Zero-point isotope shift between ⁸⁰Se¹H⁻ and ⁸⁰Se²H⁻

The ¹Σ⁺ state of ⁸⁰Se¹H⁻, not rotating, is modelled in cm⁻¹ on the whole line by

H = −43.361 d²/dx² + V, V = 32150y² − 1800y³ + 1100y⁴ − 600y⁵, y = 1 − e⁻ˣ < 1.

Here x = 1.6(r − 1.477) for a bond length r in Å, and the reduced mass 0.99527 u gives the kinetic coefficient K = 43.361. V was fitted to CCSD(T)/def2-TZVPPD energies from 1.19 to 2.07 Å (rms error 6 cm⁻¹ about its unrounded minimum) and made to keep a single well outside that range; the rounded numbers define H.

For ⁸⁰Se²H⁻ (reduced mass 1.9646 u) V is the same and K = 21.967. With E(K) the lowest eigenvalue, bound Δ = E(43.361) − E(21.967), and the rms spread of r in ⁸⁰Se¹H⁻. All claims are about this model, not about experiment.

Bounds, including derived ones and any figure marked "at least", are rounded outwards (lower ones down, upper ones up). Percentages of Δ come from the printed bounds, and ⟨V⟩ is the printed upper bound less the kinetic energy.

Sturm's theorem gives V ≥ 30850y², a Morse curve, so at each K used below

E(K) ≥ √(30850K) − K/4.

This is 1145.7 for ⁸⁰Se¹H⁻ and 817.7 for ⁸⁰Se²H⁻. The state exp(−px − be⁻ˣ) has kinetic energy Kp/2. For ⁸⁰Se¹H⁻, p = 26.76 and b = 27.3 give 580.1702 and ⟨V⟩ ≈ 590.1181, so E ≤ 1170.2883, with energy variance 166.8. For ⁸⁰Se²H⁻, p = 37.76 and b = 38.3 give 414.7370 and ⟨V⟩ ≈ 420.3683, so E ≤ 835.1053, with energy variance 56.89. From V ≥ 30800y², the next levels are at least 3369 and 2418. Temple's inequality subtracts 166.8/2198.7 and 56.89/1582.9, leaving the lower bounds 1170.2123 and 835.0693.

Subtracting gives 310 ≤ Δ ≤ 353 with the Morse bound. But H is linear in K, so E(K) is concave, and the slope Δ/21.394 lies between those of chords reaching a distance h further out on either side, to fictitious masses. Errors in E are then multiplied by 21.394/h, while curvature costs more as h grows. With h = 10, the Morse formula gives E(53.361) ≥ 1269.6 and E(11.967) ≥ 604.6, so

(1269.6 − 1170.2883)/10 ≤ Δ/21.394 ≤ (835.1053 − 604.6)/10, or 212 ≤ Δ ≤ 494.

The table repeats this with three grades of bound on E, each also calculated at the fictitious masses. The last multiplies the trial state by a sextic in y (5 ms per mass), which gives [1170.266563, 1170.266568] and [835.094973, 835.094974] for the two real ones.

Δ from | Morse | Temple | Temple, 7 functions
subtraction | [310, 353] | [335.10, 335.22] | [335.171589, 335.171595]
h = 10 | [212, 494] | [270, 466] | [271, 466]
h = 3 | [99, 535] | [280, 420] | [281, 420]
h = 0.9 | [−307, 814] | [282, 410] | [284, 409]
h = 0.2 | [−2353, 2258] | [277, 409] | [285, 406]
h = 0.04 | [−12884, 9738] | [246, 423] | [286, 405]

With the Morse bound, subtraction (13% of Δ) beats the best chords (84%, at h = 10). With Temple's, subtraction (0.036% of Δ) beats the best chords (38%, at h = 0.9). With 7 functions, subtraction (1.8×10⁻⁶% of Δ) beats the best chords (36%, at h = 0.04). The table's best ends give 335.171589 ≤ Δ ≤ 335.171595 cm⁻¹. The harmonic rule √32150·(√43.361 − √21.967) = 340.321 is too high by at least 5.1; less the Morse term 21.394/4 it is 334.973, too low by at least 0.19.

The slope dE/dK is ⟨−d²/dx²⟩. Chords to K = 43.361 ± 0.04, with 11 functions, put it between 13.3709 and 13.3772, so Heisenberg's inequality gives Var x ≥ 1/(4·13.3772). In the other direction, the sum rule Σₙ(Eₙ − E₀)|x₀ₙ|² = 43.361 gives Var x ≤ 43.361/(E₁ − E₀). From V ≥ 30800y², E₂ ≥ 5507, and Lehmann's method with 10 functions proves E₁ − E₀ ≥ 2271.17. Dividing by the scale 1.6 Å⁻¹, the rms spread of r in ⁸⁰Se¹H⁻ lies in [8.544, 8.636] pm. A grid solution has 8.590 pm, with 2.1% of the sum rule beyond n = 1 (both uncertified). The harmonic value 8.4692 pm is too low by at least 0.074 pm.

Gaps and ratios use the printed bounds unless stated. Intermediate decimals and uncertified values are each rounded from full precision.